Handy–Bessis bounds for a linear rotor in the potential −4 cos²θ, with M = 1

A linear rigid rotor at an angle θ to a field has H = J² + V, with V = −4 cos²θ, in units of its rotational constant. Its angular momentum about the field is M = 1, and J is not truncated. Bound the lowest level of this sector, E₀.

Bounds, including derived ones, are rounded outwards (lower ones down, upper ones up). Widths come from the printed numbers.

Let z = cos θ, with a prime for d/dz. The lowest state has no node, so μₜ = ∫zᵗ Gψ dz, with G = (1 − z²)^(1/2), are the moments of a positive measure. For a test function Gh, (H − E)Gh = GR with
  R = (z² − 1)h″ + 4zh′ + (−4z² + 2 − E)h.
At E = E₀, ∫GRψ dz = 0. Taking h = zᵗ for even t gives
  −4μₜ₊₂ + [(t + 1)(t + 2) − E]μₜ − t(t − 1)μₜ₋₂ = 0
With μ₀ = 1, in terms of E alone,
  μ₂ = 0.5 − 0.25E
  μ₄ = (16 − 14E + E²)/16
  μ₆ = (384 − 388E + 44E² − E³)/64
  μ₈ = (19584 − 20432E + 2732E² − 100E³ + E⁴)/256
  μ₁₀ = (1676544 − 1771552E + 256456E² − 11508E³ + 190E⁴ − E⁵)/1024

Their Hankel matrix must be positive, also when weighted by 1 − z². For instance,
  μ₄ − μ₂² = 0.75 − 0.625E ≥ 0
  μ₂μ₆ − μ₄² = (256 − 356E + 124E² − 9E³)/128 ≥ 0
Where that fails, some h has R > 0, which the integral above forbids at E₀. At E = 0.8,
  h = z² + 1.8
  h′ = 2z
  h″ = 2
  R = −4z⁴ + 4z² + 0.16
R is positive for −1 < z < 1, with minimum 0.16 at z = 0. As h > 0 too, the local energy E + R/h exceeds E, and E₀ > 0.8 (Barta).
At E = 1.11,
  h = z⁴ + 6z² + 13.55
  h′ = 4z³ + 12z
  h″ = 12z² + 12
  R = −4z⁶ + 4.89z⁴ − 0.86z² + 0.0595
R is positive for −1 < z < 1, with minimum 0.018 at z ≈ ±0.317. Also h > 0, so E₀ > 1.11.
At E = 1.24,
  h = −z² − 2.3
  h′ = −2z
  h″ = −2
  R = 4z⁴ − 1.56z² + 0.252
R is positive for −1 < z < 1, with minimum 0.10 at z ≈ ±0.442. Here h < 0, so the local energy E + R/h is below E, and E₀ < 1.24.
The table has the best bounds found as more moments are used, each with an exactly checked h. Diagonalization guides the search for E. The interval's width is relative to the first excitation energy in this sector, E₁ − E₀ ≈ 3.10.

moments up to | largest parity block | E₀ | width | seconds
z² | 1 | [−2.1, 2.1] | 1.4 | 0.03
z⁴ | 2 | [0.87, 1.21] | 0.11 | 0.03
z⁶ | 2 | [1.112, 1.1217] | 0.0031 | 0.04
z⁸ | 3 | [1.11845, 1.11862] | 5.5×10⁻⁵ | 0.04
z¹⁰ | 3 | [1.1185523, 1.1185541] | 5.8×10⁻⁷ | 0.04
z¹² | 4 | [1.11855338, 1.11855340] | 6.5×10⁻⁹ | 0.04

With moments up to z⁴: without the matrix weighted by 1 − z², only E₀ ≤ 1.21 is found.

Perturbation theory about the free rotor multiplies its lowest state by 1 + h₁ + h₂ + …, with
  h₁ = 0.4z²
  h₂ = (32z² + 50z⁴)/875
Its partial sums, of the terms as rounded, compare with the best bounds on E₀ as follows.

order | energy term | sum | (sum − nearer bound)/(E₁ − E₀)
0 and 1 | 1.2 | 1.20000000 | 0.026
2 | −64/875 ≈ −0.07314286 | 1.12685714 | 0.0027
3 | −512/65625 ≈ −0.00780190 | 1.11905524 | 1.6×10⁻⁴
4 | ≈ −0.00053846 | 1.11851678 | −1.2×10⁻⁵
5 | ≈ 0.00002106 | 1.11853784 | −5.0×10⁻⁶
6 | ≈ 0.00001345 | 1.11855129 | −6.7×10⁻⁷

Let E* be the lowest level for M = 2. With test functions (1 − z²) h,
  R = (z² − 1)h″ + 6zh′ + (−4z² + 6 − E)h
  −4μₜ₊₂ + [(t + 2)(t + 3) − E]μₜ − t(t − 1)μₜ₋₂ = 0
  μ₂ = 1.5 − 0.25E
  μ₄ = (112 − 26E + E²)/16
  μ₆ = (4416 − 1156E + 68E² − E³)/64
At E = 5.2,
  h = z² + 2.6
  h′ = 2z
  h″ = 2
  R = −4z⁴ + 4.4z² + 0.08
R is positive for −1 < z < 1, with minimum 0.080 at z = 0. Also h > 0, so E* > 5.2.
At E = 5.44,
  h = −z² − 3.4
  h′ = −2z
  h″ = −2
  R = 4z⁴ − 0.96z² + 0.096
R is positive for −1 < z < 1, with minimum 0.038 at z ≈ ±0.346. Here h < 0, so the local energy E + R/h is below E, and E* < 5.44.
Moments up to z¹² put E* in [5.39501078, 5.39501079], and E* − E₀ in [4.27645738, 4.27645741].